18 particles with the Gaussian core exp(−4r²) in a periodic 3D cell

18 identical classical particles lie in a periodic cell of volume 18, which is a 1 : 1 : √2 box. They and their images interact by v(r) = exp(−4r²). Enclose e₀, the least value of the energy per particle e.

Bounds, including those on the frustration, are rounded outwards (lower ones down, upper ones up). Gaps come from the printed bounds.

The edges are 2.335, 2.335, 3.302, and the wave exp(2πik·x) with indices (n₁ n₂ n₃) has k² = q/10.903, where q = 2n₁² + 2n₂² + n₃². Take Ewald's split v = s + w with s = v and w = 0, as this Gaussian is narrow, and let a hat denote the Fourier transform. Then e = b + ½ Σ s(r) + ½ Σ m ŵ(k). The first sum is over a particle's partners and images, averaged over particles, and the second over k ≠ 0, with m = |Σ exp(2πik·x)|²/324. The constant is b = [ŵ(0) − w(0)]/2 = 0. Both sums are nonnegative, so e₀ ≥ 0.

A Bravais lattice fits if its reciprocal basis has integer indices with determinant ±18. The best found are:
basis | q | first three r (partners) | ½ Σ s | e, at most
(2 −1 −1) (1 1 −3) (1 1 3) | 11, 13, 13 | 0.996 (2), 1.093 (2), 1.101 (2) | 0.04480 | 0.04480
(1 0 3) (1 −2 −1) (1 2 −2) | 11, 11, 14 | 1.005 (2), 1.077 (4), 1.167 (4) | 0.046344 | 0.04635
(2 −1 0) (1 1 3) (1 1 −3) | 10, 13, 13 | 1.03 (4), 1.101 (4), 1.291 (4) | 0.047254 | 0.04726
(1 −2 0) (1 0 3) (2 2 0) | 10, 11, 16 | 0.944 (2), 1.101 (2), 1.138 (2) | 0.05162 | 0.0517
The best of 304 numerical descents is lower by 0.00130. A particle's nearest partners average 0.67 at 1.03, 1.33 at 1.04, 1.33 at 1.08, 4.67 at 1.10, 0.67 at 1.13 and 2.67 at 1.22, and its verified energy gives e₀ ≤ 0.04350.

Following Delsarte and Yudin, move a function g(x) = Σ g_k cos(2πk·x)/18 from the first sum to the second. Both stay nonnegative if g lies below s summed over images and g_k ≥ −ŵ(k), and the bound rises by [g₀ − g(0)]/2. Linear programs find g, and Taylor bounds on boxes prove the inequality. Gaps are relative to the 0.0435 between b and the upper bound. The relaxed (dual) optimum can give an unused wave an impossible m ≤ −0.002, and the first with k² < 5.5 is named.
q up to | waves | lower bound | gap | violated | seconds
3 | 14 | 0.0028 | 94% | m(0 0 2) = −0.73 | 0.2
6 | 36 | 0.0291 | 33% | m(1 1 2) = −0.31 | 0.2
13 | 106 | 0.03774 | 13% | m(2 1 3) = −0.19 | 0.7
26 | 286 | 0.03920 | 9.9% | m(1 0 5) = −0.14 | 1.2
38 | 512 | 0.03983 | 8.4% | m(3 3 2) = −0.11 | 2.0
53 | 822 | 0.03997 | 8.1% | m(3 0 6) = −0.047 | 2.5
So 0.03997 ≤ e₀ ≤ 0.04350.

Some waves of the best certificate, with m averaged over those related by symmetry (uncertified; 0 means zero within the solvers' tolerance):
indices | number | q | k | g_k | m, relaxed | m, trial
(0 0 1) | 2 | 1 | 0.303 | 0.198 | 0 | 0
(1 0 0) | 4 | 2 | 0.428 | 0.141 | 0 | 0
(1 0 1) | 8 | 3 | 0.525 | 0.100 | 0 | 0
(1 0 2) | 8 | 6 | 0.742 | 0.0314 | 0 | 0
(1 1 2) | 8 | 8 | 0.857 | 0.0114 | 0 | 0.010
(2 0 0) | 4 | 8 | 0.857 | 0.00944 | 0 | 0
(0 0 3) | 2 | 9 | 0.909 | 0.00734 | 0 | 0
(2 0 1) | 8 | 9 | 0.909 | 0.00472 | 0 | 0
(2 1 0) | 8 | 10 | 0.958 | 0.00087 | 0 | 0.015
(1 0 3) | 8 | 11 | 1.004 | 0.0015 | 0 | 0
(2 1 1) | 16 | 11 | 1.004 | 0 | 0.053 | 0.094
(2 0 2) | 8 | 12 | 1.049 | 0 | 0.24 | 0
(1 1 3) | 8 | 13 | 1.092 | 0 | 0.044 | 0.48
(2 1 2) | 16 | 14 | 1.133 | 0 | 0.30 | 0.13
(0 0 4) | 2 | 16 | 1.211 | 0 | 0.69 | 0.0035
(2 2 0) | 4 | 16 | 1.211 | 0 | 0.24 | 0.42
(2 0 3) | 8 | 17 | 1.249 | 0 | 0.12 | 0
(2 2 1) | 8 | 17 | 1.249 | 0 | 0.092 | 0.035
(1 0 4) | 8 | 18 | 1.285 | 0 | 0.072 | 0
(3 0 0) | 4 | 18 | 1.285 | 0 | 0.14 | 0.19
Over all waves, and from unrounded values, the trial's ½ Σ (ŵ + g_k) m is 48% of the gap, with 13% from (1 1 2), and its pairs' s − g is the rest.

The infinite fcc crystal has e = 0.038984. This cell provably frustrates it, by between 0.00098 and 0.0046 per particle.